A rotor, row by row in Fourier space

(a) A particle on a ring has H = p² + V on 2π-periodic functions, with p = −i d/dθ and V = −cos θ − cos 2θ. Enclose its lowest energy E₀.
(b) As in (a), with V = −cos θ − 2 cos 2θ.
(c) As in (a), with V = −cos θ − 4 cos 2θ.

Bounds are rounded outwards (lower ones down, upper ones up). Gaps and percentages come from the rounded numbers as printed.

(a) On e^(inθ), H has the diagonal dₙ = n², with −1/2 at distance 1 and −1/2 at distance 2. For weights wₙ > 0, 2|ab| ≤ ta² + b²/t with t = wₘ/wₙ on each link shows that H ≥ E if (dₙ − E)wₙ ≥ Σ|Hₙₘ|wₘ, summed over m ≠ n, in every row. Start from w = 1 and raise the weights to the least integers that work.

For E = −1 the weights are 2, 3, 2 at n = −1, …, 1, and by symmetry half the rows suffice:
  n = 0: 1·3 = 3 ≥ (1/2)(2 + 2) + (1/2)(1 + 1) = 3
  n = 1: 2·2 = 4 ≥ (1/2)(3 + 1) + (1/2)(2 + 1) = 7/2
Further out w = 1, the left side is at least 5 and the right at most 7/2. So E₀ ≥ −1.

For E = −7/10 the weights are 4, 12, 23, 12, 4 at n = −2, …, 2, and by symmetry half the rows suffice:
  n = 0: (7/10)·23 = 161/10 ≥ (1/2)(12 + 12) + (1/2)(4 + 4) = 16
  n = 1: (17/10)·12 = 102/5 ≥ (1/2)(23 + 4) + (1/2)(12 + 1) = 20
  n = 2: (47/10)·4 = 94/5 ≥ (1/2)(12 + 1) + (1/2)(23 + 1) = 37/2
Further out w = 1, the left side is at least 97/10 and the right at most 9. So E₀ ≥ −7/10 = −0.7.

The amplitudes 1, 3, 8, 16, 8, 3, 1 from n = −3 give E₀ ≤ [9 + 36 + 64 + 64 + 36 + 9 − (3 + 24 + 128 + 128 + 24 + 3) − (8 + 48 + 64 + 48 + 8)]/(1 + 9 + 64 + 256 + 64 + 9 + 1) = −67/101 < −0.663.

So −0.700 ≤ E₀ ≤ −0.663, a gap of 2.8% of the zero-point energy (1.32). Numerically (uncertified) E₀ ≈ −0.6765. On the same scale the lower bounds −1.000 and −0.700 miss it by 25% and 1.8%, and the upper by 1.0%.

(b) On e^(inθ), H has the diagonal dₙ = n², with −1/2 at distance 1 and −1 at distance 2.

For E = −3/2 the weights are 2, 3, 2 at n = −1, …, 1, and by symmetry half the rows suffice:
  n = 0: (3/2)·3 = 9/2 ≥ (1/2)(2 + 2) + (1 + 1) = 4
  n = 1: (5/2)·2 = 5 ≥ (1/2)(3 + 1) + (2 + 1) = 5
Further out w = 1, the left side is at least 11/2 and the right at most 11/2. So E₀ ≥ −3/2 = −1.5.

For E = −6/5 the weights are 2, 6, 13, 21, 13, 6, 2 at n = −3, …, 3, and by symmetry half the rows suffice:
  n = 0: (6/5)·21 = 126/5 ≥ (1/2)(13 + 13) + (6 + 6) = 25
  n = 1: (11/5)·13 = 143/5 ≥ (1/2)(21 + 6) + (13 + 2) = 57/2
  n = 2: (26/5)·6 = 156/5 ≥ (1/2)(13 + 2) + (21 + 1) = 59/2
  n = 3: (51/5)·2 = 102/5 ≥ (1/2)(6 + 1) + (13 + 1) = 35/2
Further out w = 1, the left side is at least 86/5 and the right at most 17/2. So E₀ ≥ −6/5 = −1.2.

The amplitudes 1, 3, 7, 11, 7, 3, 1 from n = −3 give E₀ ≤ [9 + 36 + 49 + 49 + 36 + 9 − (3 + 21 + 77 + 77 + 21 + 3) − 2(7 + 33 + 49 + 33 + 7)]/(1 + 9 + 49 + 121 + 49 + 9 + 1) = −272/239 < −1.138.

So −1.200 ≤ E₀ ≤ −1.138, a gap of 3.4% of the zero-point energy (1.85). Numerically (uncertified) E₀ ≈ −1.1469. On the same scale the lower bounds −1.500 and −1.200 miss it by 19% and 2.9%, and the upper by 0.48%.

(c) On e^(inθ), H has the diagonal dₙ = n², with −1/2 at distance 1 and −2 at distance 2.

For E = −3 the weights are 2, 3, 4, 3, 2 at n = −2, …, 2, and by symmetry half the rows suffice:
  n = 0: 3·4 = 12 ≥ (1/2)(3 + 3) + 2(2 + 2) = 11
  n = 1: 4·3 = 12 ≥ (1/2)(4 + 2) + 2(3 + 1) = 11
  n = 2: 7·2 = 14 ≥ (1/2)(3 + 1) + 2(4 + 1) = 12
Further out w = 1, the left side is at least 12 and the right at most 19/2. So E₀ ≥ −3.

For E = −12/5 the weights are 2, 6, 15, 28, 37, 28, 15, 6, 2 at n = −4, …, 4, and by symmetry half the rows suffice:
  n = 0: (12/5)·37 = 444/5 ≥ (1/2)(28 + 28) + 2(15 + 15) = 88
  n = 1: (17/5)·28 = 476/5 ≥ (1/2)(37 + 15) + 2(28 + 6) = 94
  n = 2: (32/5)·15 = 96 ≥ (1/2)(28 + 6) + 2(37 + 2) = 95
  n = 3: (57/5)·6 = 342/5 ≥ (1/2)(15 + 2) + 2(28 + 1) = 133/2
  n = 4: (92/5)·2 = 184/5 ≥ (1/2)(6 + 1) + 2(15 + 1) = 71/2
Further out w = 1, the left side is at least 137/5 and the right at most 31/2. So E₀ ≥ −12/5 = −2.4.

The amplitudes 1, 2, 5, 9, 12, 9, 5, 2, 1 from n = −4 give E₀ ≤ [16 + 36 + 100 + 81 + 81 + 100 + 36 + 16 − (2 + 10 + 45 + 108 + 108 + 45 + 10 + 2) − 4(5 + 18 + 60 + 81 + 60 + 18 + 5)]/(1 + 4 + 25 + 81 + 144 + 81 + 25 + 4 + 1) = −142/61 < −2.327.

So −2.400 ≤ E₀ ≤ −2.327, a gap of 2.8% of the zero-point energy (2.65). Numerically (uncertified) E₀ ≈ −2.3502. On the same scale the lower bounds −3.000 and −2.400 miss it by 25% and 1.9%, and the upper by 0.88%.